Weighted clusters for the spin-1 bilinear-biquadratic model on a bond-depleted checkerboard lattice, J = (1, 1), b = −2

Spins 1 sit on an infinite checkerboard lattice with 1/2 of its bonds removed. Its 2D cell has four sites (A1, A2, B1, B2), and B1(−1,−1) is B1 shifted by (−1,−1) cells. Each cell's six bonds form two symmetry classes:
class 1, J₁ = 1: A1–B1, A1–B1(−1,−1), A2–B2, A2–B2(1,−1) (making chains)
class 2, J₂ = 1: A1–A2, A1–A2(0,1) (making chains)
H = Σ J [Sᵢ·Sⱼ + b (Sᵢ·Sⱼ)²] counts each bond once, with b = −2 and ħ = 1. Bound the ground-state energy per site, e.

Bounds are rounded outwards (lower ones down, upper ones up). Gaps and percentages come from the printed numbers.

Let c₁, c₂ be the means of ⟨S·S⟩ over each class and q₁, q₂ those of ⟨(S·S)²⟩ over each class. Then e = c₁ + 0.5 c₂ − 2q₁ − q₂. One bond has S·S = −2, −1, 1 at total spin 0, 1, 2, with levels −10, −3, −1. Term by term, e ≥ −(3/2) × 10 = −15.0000.

Any state bounds e from above. These repeat a unit along the given cell vectors, perhaps with commuting or disjoint gates on top, so that interval arithmetic can evaluate them on the infinite lattice.
optimized unit | repeated by | e ≤
four unentangled spins | (1,0) (0,1) | −7.5 + 10⁻⁶
two 10-site and one 4-site cluster | (2,1) (2,−2) | −8.3435
one 10-site and two 7-site clusters joined by six 3-site and two 2-site gates | (2,0) (0,3) | −8.7286

For Anderson's cluster bound, spread one cell's total couplings, 4 for c₁, 2 for c₂, −8 for q₁ and −4 for q₂, over the matching terms in a cluster, to make an operator W. Averaged over its symmetry copies, ⟨W⟩ = 4e in the ground state, so e ≥ λ/4 for its lowest eigenvalue λ. The weights can be tuned, and other terms added with weights that cancel over equivalent places, since neither changes that average. These are six of 48 clusters tried with tuned weights, each the best trade-off of bound and simplicity in its size range, except V, picked as a weaker contrast:
I, a class-1 bond with two of its four neighbours: A1, B1, A2(0,1), B1(−1,−1)
II, A1 with its four neighbours: A1, A2, A2(0,1), B1, B1(−1,−1)
III, A1 with its four neighbours and two further sites: A1, A2, A2(0,1), B1, B1(−1,−1), A1(1,1), A1(−1,−1)
IV, a class-1 bond with its four neighbours and two further sites: A1, B1, A2(0,1), A2, A1(1,1), B1(−1,−1), B2(1,0), B2(0,1)
V, a class-2 bond with four of its six neighbours and two further sites: A1, A2, B2, B1(−1,−1), A1(0,−1), A2(0,1), B1(0,−1), B2(1,0)
VI, A1 with its four neighbours and four further sites: A1, A2, A2(0,1), B1, B1(−1,−1), B2, B2(1,0), A1(1,1), A1(−1,−1)

The table has certified lower bounds on e, with the number of free weights in brackets. The gap is from a row's best bound to the best trial state's energy, relative to 4.7286, that state's depth below the infinite-temperature energy −4.
cluster | sites | bonds by class | equal weights | tuned weights | added pair terms | added four-site terms | gap | seconds
I | 4 | 2+1 | −9.7232 | −9.7232 (2) | none free | none free | 21% | <0.1
II | 5 | 2+2 | −9.3952 | none free | none free | none free | 14% | <0.1
III | 7 | 4+2 | −10.3206 | −9.2617 (2) | none free | none free | 11% | 0.3
IV | 8 | 5+2 | −9.8973 | −9.2829 (10) | −9.2530 (22) | −9.2527 (46) | 11% | 26
V | 8 | 4+3 | −11.5449 | −11.4856 (4) | −11.4848 (10) | −11.4848 (16) | 58% | 1
VI | 9 | 6+2 | −10.2804 | −9.2294 (4) | −9.1722 (6) | not run | 9.4% | 4
On VI, tuned weights close 68% of the gap from −10.2804 and added pair terms 3.7%. The 7 sites of III beat the 8 of V by 2.2231.

Number the sites of III from 1 to 7. Each row's terms share its weight evenly.
for | terms | equal weight | mean in a ground state of that W | tuned weight
c₁ | 1–4, 1–5 | 2 | −0.515 | 5.6
c₁ | 4–6, 5–7 | 2 | −1.909 | −1.6
c₂ | 1–2, 1–3 | 2 | −1.289 | 2
q₁ | 1–4, 1–5 | −4 | 1.831 | −5.6
q₁ | 4–6, 5–7 | −4 | 3.819 | −2.4
q₂ | 1–2, 1–3 | −4 | 2.814 | −4
Equal weights let q₁ be 1.831 on 1–4 but 3.819 on the equivalent 4–6. Tuning gives these two terms the weights −2.8 and −1.2, and both means become 2.688 in a mixture of the tuned W's lowest states. For total Sᶻ = 0, 1, 2, 3, 4, W's lowest levels are −37.0469, −37.0469, −37.0371, −37.0371, −36.9395, and no other sector goes below the least of them. With these rounded weights, interval Cholesky factorization proves W ≥ −37.0470, so e ≥ −9.2618. The table's −9.2617 comes from a separate certificate, with the weights tuned to seven decimals.

The best lower bound is the table's entry for VI with added pair terms, whose certificate isn't printed. So −9.1722 ≤ e ≤ −8.7286, which is 1.2286 to 1.6722 below the unentangled state's −7.5. Diagonalizing 12 sites with periods (1,0) (0,3) gives an uncertified −9.0331.
uncertified mean | optimum of cluster VI | best trial state | difference × coefficient in e
c₁ | −1.2521 | −1.1959 | 0.0562
c₂ | −0.9075 | −0.8706 | 0.0185
q₁ | 2.6512 | 2.5124 | 0.2776
q₂ | 2.1639 | 2.0727 | 0.0912
The last column adds up to 0.4435, which differs from cluster VI's gap of 0.4436 owing to rounding.

Retuning cluster III, without added terms, at other values of b gives these bounds, beside its uncertified means:
b | e ≥ | c₁ | c₂ | q₁ | q₂
−3.5 | −14.9425 | −1.22 | −0.82 | 2.73 | 2.14
−3 | −13.0432 | −1.24 | −0.85 | 2.72 | 2.15
−2.5 | −11.1490 | −1.25 | −0.88 | 2.71 | 2.15
−1.5 | −7.3845 | −1.29 | −0.96 | 2.66 | 2.16
−1 | −5.5231 | −1.32 | −1.01 | 2.62 | 2.16
0 | −1.9049 | −1.35 | −1.11 | 2.42 | 2.12
Used as a trial state at another b, the original ground state has energy e + (q₁ + 0.5 q₂)(b + 2), which can't be below that row's bound. Since e ≤ −8.7286, b = 0 gives q₁ + 0.5 q₂ ≥ (−1.9049 + 8.7286)/2 ≥ 3.411 and b = −3.5 gives q₁ + 0.5 q₂ ≤ (−14.9425 + 8.7286)/(−1.5) ≤ 4.143.